Borromean windows of AABC and its parts, in two-Yukawa wells

Particles move in the three-dimensional continuum at zero total momentum, with H = Σkᵢpᵢ² + gΣxᵢⱼ v(rᵢⱼ), p = −i∇ and v(r) = exp(−2r)/r − exp(−r)/r. Here k = ħ²/2m is 1 for A, 1 for B and 1/5 for C, and x is 0.8 for AA, 1 for AB, 0.6 for AC and 0.6 for BC. Like particles are bosons. For AAB, AAC, ABC and AABC, numbered as written, bound the critical g above which H has negative spectrum. Which can be bound while none of their parts is?

Bounds are rounded outwards (lower ones down, upper ones up), which can only narrow a proved window. The table's ratios come from the printed bounds, and are also rounded outwards.

Counting nodes at zero energy shows that p² + gv first binds at g₀ ∈ [2.9232, 2.9233]. So a pair binds at g₀(kᵢ + kⱼ)/x, which is in [7.308, 7.309] for AA, [5.846, 5.847] for AB, [5.846, 5.847] for AC and [5.846, 5.847] for BC.
If the kinetic energy T is at least Σaᵢⱼpᵢⱼ², with each pᵢⱼ conjugate to rᵢⱼ, then H ≥ 0 for g ≤ g₀ min(a/x). The naive shares (kᵢ + kⱼ)/(number of bodies − 1) drop each pair's overall motion, and Hall and Post's (kᵢ + kⱼ)(mᵢ + mⱼ)/Σm do not. Better still, take a simplex with squared edges Dᵢⱼ, put (Dⱼₗ − Dᵢₗ)/2Dᵢⱼ of each spectator's pₗ into pᵢⱼ, match T whenever pᵢ = −pⱼ and the rest vanish, and tune D until a is nearly proportional to x. Shares and their equations are exact rationals, used unrounded, and decimals of a/x are rounded down. In the other direction, a trial state has negative energy above g = ⟨T⟩/⟨−Σxv⟩.

AAB. For AA and AB, the naive a/x = (5/4, 1) gives 2.923, and Hall and Post's (5/3, 4/3) gives 3.897. Edges D₁₂ = 23 and D₁₃ = 21 give p₁₂ = (p₁ − p₂)/2 and p₁₃ = (p₁ − p₃)/2 − (1/21)p₂. Matching needs
a₁₂ + 0.5998 a₁₃ ≈ 2
(1/4) a₁₂ + 1.2046 a₁₃ ≈ 2
so T ≈ 1.147 p₁₂² + 1.422 (p₁₃² + p₂₃²). Now a/x ≥ (1.433, 1.422), and nothing binds up to 4.156. A Gaussian with ⟨r²⟩ ≈ (8.80, 8.07) has ⟨T⟩ ≤ 1.087 and ⟨Σxv⟩ ≤ −0.1711, so its energy is negative from g = 6.354.

AAC. For AA and AC, the naive a/x = (5/4, 1) gives 2.923, and Hall and Post's (5/7, 12/7) gives only 2.088. Edges D₁₂ = 20 and D₁₃ = 14 give p₁₂ = (p₁ − p₂)/2 and p₁₃ = (p₁ − p₃)/2 − (3/14)p₂. Matching needs
a₁₂ + (50/49) a₁₃ = 2
(1/4) a₁₂ + (53/49) a₁₃ = 6/5
so T = (92/81) p₁₂² + (343/405) (p₁₃² + p₂₃²). Now a/x ≥ (1.419, 1.411), and nothing binds up to 4.124. A Gaussian with ⟨r²⟩ ≈ (10.4, 7.42) has ⟨T⟩ ≤ 0.7596 and ⟨Σxv⟩ ≤ −0.1202, so its energy is negative from g = 6.320.

ABC. For AB, AC and BC, the naive a/x = (1, 1, 1) gives 2.923, and Hall and Post's (4/7, 12/7, 12/7) gives only 1.670. Edges D₁₂ = 49, D₁₃ = 37 and D₂₃ = 37 give p₁₂ = (p₁ − p₂)/2, p₁₃ = (p₁ − p₃)/2 − (6/37)p₂ and p₂₃ = (p₂ − p₃)/2 − (6/37)p₁. Matching needs
a₁₂ + 0.4385 a₁₃ + 0.4385 a₂₃ ≈ 2
(1/4) a₁₂ + a₁₃ + 0.1141 a₂₃ ≈ 1.2
(1/4) a₁₂ + 0.1141 a₁₃ + a₂₃ ≈ 1.2
so T ≈ 1.314 p₁₂² + 0.7822 p₁₃² + 0.7822 p₂₃². Now a/x ≥ (1.314, 1.303, 1.303), and nothing binds up to 3.808. A Gaussian with ⟨r²⟩ ≈ (9.69, 7.46, 7.46) has ⟨T⟩ ≤ 0.7769 and ⟨Σxv⟩ ≤ −0.1331, so its energy is negative from g = 5.837.

AABC. For AA, AB, AC and BC, the naive a/x = (5/6, 2/3, 2/3, 2/3) gives 1.948, and Hall and Post's (5/8, 1/2, 3/2, 3/2) gives only 1.461. Edges D₁₂ = 95, D₁₃ = 89, D₁₄ = 67 and D₃₄ = 64 give p₁₂ = (p₁ − p₂)/2, p₁₃ = (p₁ − p₃)/2 − (3/89)p₂ − (3/178)p₄, p₁₄ = (p₁ − p₄)/2 − (14/67)p₂ − (25/134)p₃ and p₃₄ = (p₃ − p₄)/2 − (11/64)(p₁ + p₂). Matching needs
a₁₂ + 0.5697 a₁₃ + 1.0052 a₁₄ ≈ 2
(1/4) a₁₂ + 1.2174 a₁₃ + 0.4719 a₁₄ + 0.4514 a₃₄ ≈ 2
(1/4) a₁₂ + 0.2674 a₁₃ + 1.0847 a₁₄ + 0.1077 a₃₄ ≈ 1.2
0.4669 a₁₃ + 0.1965 a₁₄ + a₃₄ ≈ 1.2
so T ≈ 0.8088 p₁₂² + 1.016 (p₁₃² + p₂₃²) + 0.6093 (p₁₄² + p₂₄²) + 0.6060 p₃₄². Now a/x ≥ (1.011, 1.015, 1.015, 1.010), and nothing binds up to 2.952. A Gaussian with ⟨r²⟩ ≈ (9.92, 9.32, 7.15, 6.87) has ⟨T⟩ ≤ 1.256 and ⟨Σxv⟩ ≤ −0.2773, so its energy is negative from g = 4.530.

Sums of correlated Gaussians (their number and time in brackets) give upper bounds. The last column is the critical g relative to the g at which one of the cluster's pairs first binds, so it is at most 1.
cluster | critical g ≥ | ≤, small basis | ≤, large basis | ratio
AAB | 4.156 | 5.030 (8, 0.2 s) | 4.989 (32, 2.0 s) | [0.710, 0.854]
AAC | 4.124 | 5.000 (8, 0.2 s) | 4.963 (32, 2.0 s) | [0.705, 0.849]
ABC | 3.808 | 4.692 (8, 0.1 s) | 4.605 (32, 0.9 s) | [0.651, 0.788]
AABC | 2.952 | 3.847 (10, 0.3 s) | 3.803 (48, 7.2 s) | [0.504, 0.651]
AAB is bound with no bound part for 4.989 < g ≤ 5.846. AAC is bound with no bound part for 4.963 < g ≤ 5.846. ABC is bound with no bound part for 4.605 < g ≤ 5.846. AABC is bound with no bound part for 3.803 < g ≤ 3.808.